The order of the levels of a spiked oscillator

In the continuum in three dimensions, H = −∇² + V(r) (ħ = 1, mass ½), with V(r) = r² + 1/r^(3/2). A level's label starts with its number of radial nodes plus one. In what order do the lowest levels come, and how short a proof does each step have?

Bounds are rounded outwards (lower ones down, upper ones up), and each staircase's heights away from the curve that it bounds, sometimes with an extra margin. Gaps between levels come from the printed numbers.

At a fixed energy ε, the reduced radial function obeys w″ = Qw, with Q = ℓ(ℓ + 1)/r² + (V − ε). By Sturm's theorem its zeros count the sector's levels below ε, and raising Q can only remove zeros. So a staircase above Q can prove that one level is below ε, and a staircase below Q that the next is above. The table lists consecutive levels from a validated integration, with the running number of states, not counting spin. It then gives the uncertified kinetic energy, the gap to the next level, between the middles of their intervals and relative to the lower one's kinetic energy, a separating ε, and the fewest steps found for the two staircases, with at most 60 each and round radii.

level | E between | states | ⟨T⟩ | gap | ε | steps
1s | 4.141 and 4.142 | 1 | 1.22 | 124% | 4.9 | 9 + 4
1p | 5.656 and 5.657 | 4 | 2.28 | 80% | 6.6 | 8 + 4
1d | 7.472 and 7.473 | 9 | 3.33 | 17% | 7.8 | 19 + 29
2s | 8.043 and 8.044 | 10 | 3.22 | 41% | 8.7 | 16 + 5
1f | 9.374 and 9.375 | 17 | 4.36 | 5.5% | – | none found
2p | 9.613 and 9.614 | 20 | 4.29 | 40% | 10.5 | 14 + 4
1g | 11.313 and 11.314 | 29 | 5.38 | 2.5% | – | none found
2d | 11.448 and 11.449 | 34 | 5.34 | 9.9% | 11.7 | 45 + 38
3s | 11.979 and 11.980 | 35 | 5.23 | – | – | –

Three of these pairs of staircases are written out below. On a step of height ±k², let a be k times its length. Then y = w′/w becomes k(y + k tanh a)/(k + y tanh a) for +k², and k(y − k tan a)/(k + y tan a) for −k². w starts at zero, and the last step adds a zero if it's entered with y < −k. A wall is an infinitely high step, which starts w at zero or ends the count. Each row gives the radius where a step ends, its height (proved in interval arithmetic), a, the new y and the zeros so far. The proof itself uses unrounded a and y.

For 1s < 4.9, Q = 1/r^(3/2) − 4.9 + r², and a staircase above Q must give at least one zero:
r | height | a | y | zeros
0.135 | wall | – | ∞ | 0
0.36 | 15.28 | 0.8795 | 5.535 | 0
0.64 | −0.14 | 0.1048 | 2.151 | 0
1.3 | −2.53 | 1.050 | −0.1850 | 0
1.6 | −1.84 | 0.4069 | −0.8178 | 0
1.95 | −0.73 | 0.2990 | −1.534 | 0
2.4 | 1.13 | 0.4784 | −2.962 | 0
3.4 | 6.82 | 2.612 | 3.101 | 1
∞ | wall | – | – | 1

For 1p > 4.9, Q = 2/r² + 1/r^(3/2) − 4.9 + r², and a staircase below Q must give no zeros:
r | height | a | y | zeros
0.66 | 1.99 | 0.9310 | 1.930 | 0
1.95 | −1.36 | 1.504 | −0.6030 | 0
2.45 | −0.21 | 0.2291 | −1.024 | 0
∞ | 1.69 | – | k ≈ 1.300 | 0

For 2s < 8.7, Q = 1/r^(3/2) − 8.7 + r², and a staircase above Q must give at least two zeros:
r | height | a | y | zeros
0.043 | wall | – | ∞ | 0
0.13 | 103.46 | 0.8849 | 14.35 | 0
0.24 | 12.66 | 0.3914 | 6.264 | 0
0.36 | −0.13 | 0.04327 | 3.566 | 0
0.5 | −3.94 | 0.2779 | 1.983 | 0
0.66 | −5.62 | 0.3793 | 0.7787 | 0
1.25 | −6.39 | 1.491 | −6.362 | 0
1.95 | −4.53 | 1.490 | 0.9093 | 1
2.15 | −3.76 | 0.3878 | 0.09834 | 1
2.3 | −3.12 | 0.2650 | −0.3753 | 1
2.5 | −2.19 | 0.2960 | −0.8958 | 1
2.7 | −1.18 | 0.2173 | −1.388 | 1
2.95 | 0.21 | 0.1146 | −2.041 | 1
3.3 | 2.36 | 0.5377 | −3.706 | 1
4.2 | 9.06 | 2.709 | 3.279 | 2
∞ | wall | – | – | 2

For 1f > 8.7, Q = 12/r² + 1/r^(3/2) − 8.7 + r², and a staircase below Q must give no zeros:
r | height | a | y | zeros
1 | 5.29 | 2.300 | 2.347 | 0
1.35 | 0.34 | 0.2041 | 1.361 | 0
2.5 | −1.39 | 1.356 | −0.6422 | 0
3 | −0.28 | 0.2646 | −1.170 | 0
∞ | 1.82 | – | k ≈ 1.349 | 0

For 2p < 10.5, Q = 2/r² + 1/r^(3/2) − 10.5 + r², and a staircase above Q must give at least two zeros:
r | height | a | y | zeros
0.25 | wall | – | ∞ | 0
0.45 | 29.57 | 1.088 | 6.832 | 0
0.62 | 2.9 | 0.2895 | 3.433 | 0
0.79 | −2.86 | 0.2875 | 1.833 | 0
1 | −5.24 | 0.4807 | 0.4507 | 0
1.65 | −6.49 | 1.656 | −28.24 | 0
2.25 | −4.74 | 1.306 | 0.7737 | 1
2.45 | −3.9 | 0.3950 | −0.04260 | 1
2.65 | −2.96 | 0.3441 | −0.6650 | 1
2.85 | −1.92 | 0.2771 | −1.227 | 1
3.1 | −0.49 | 0.1750 | −1.957 | 1
3.5 | 2.07 | 0.5755 | −4.118 | 1
4.4 | 9.08 | 2.712 | 3.190 | 2
∞ | wall | – | – | 2

For 1g > 10.5, Q = 20/r² + 1/r^(3/2) − 10.5 + r², and a staircase below Q must give no zeros:
r | height | a | y | zeros
1.4 | 2.26 | 2.105 | 1.549 | 0
2.75 | −1.24 | 1.503 | −0.6918 | 0
3.2 | −0.08 | 0.1273 | −1.060 | 0
∞ | 1.86 | – | k ≈ 1.364 | 0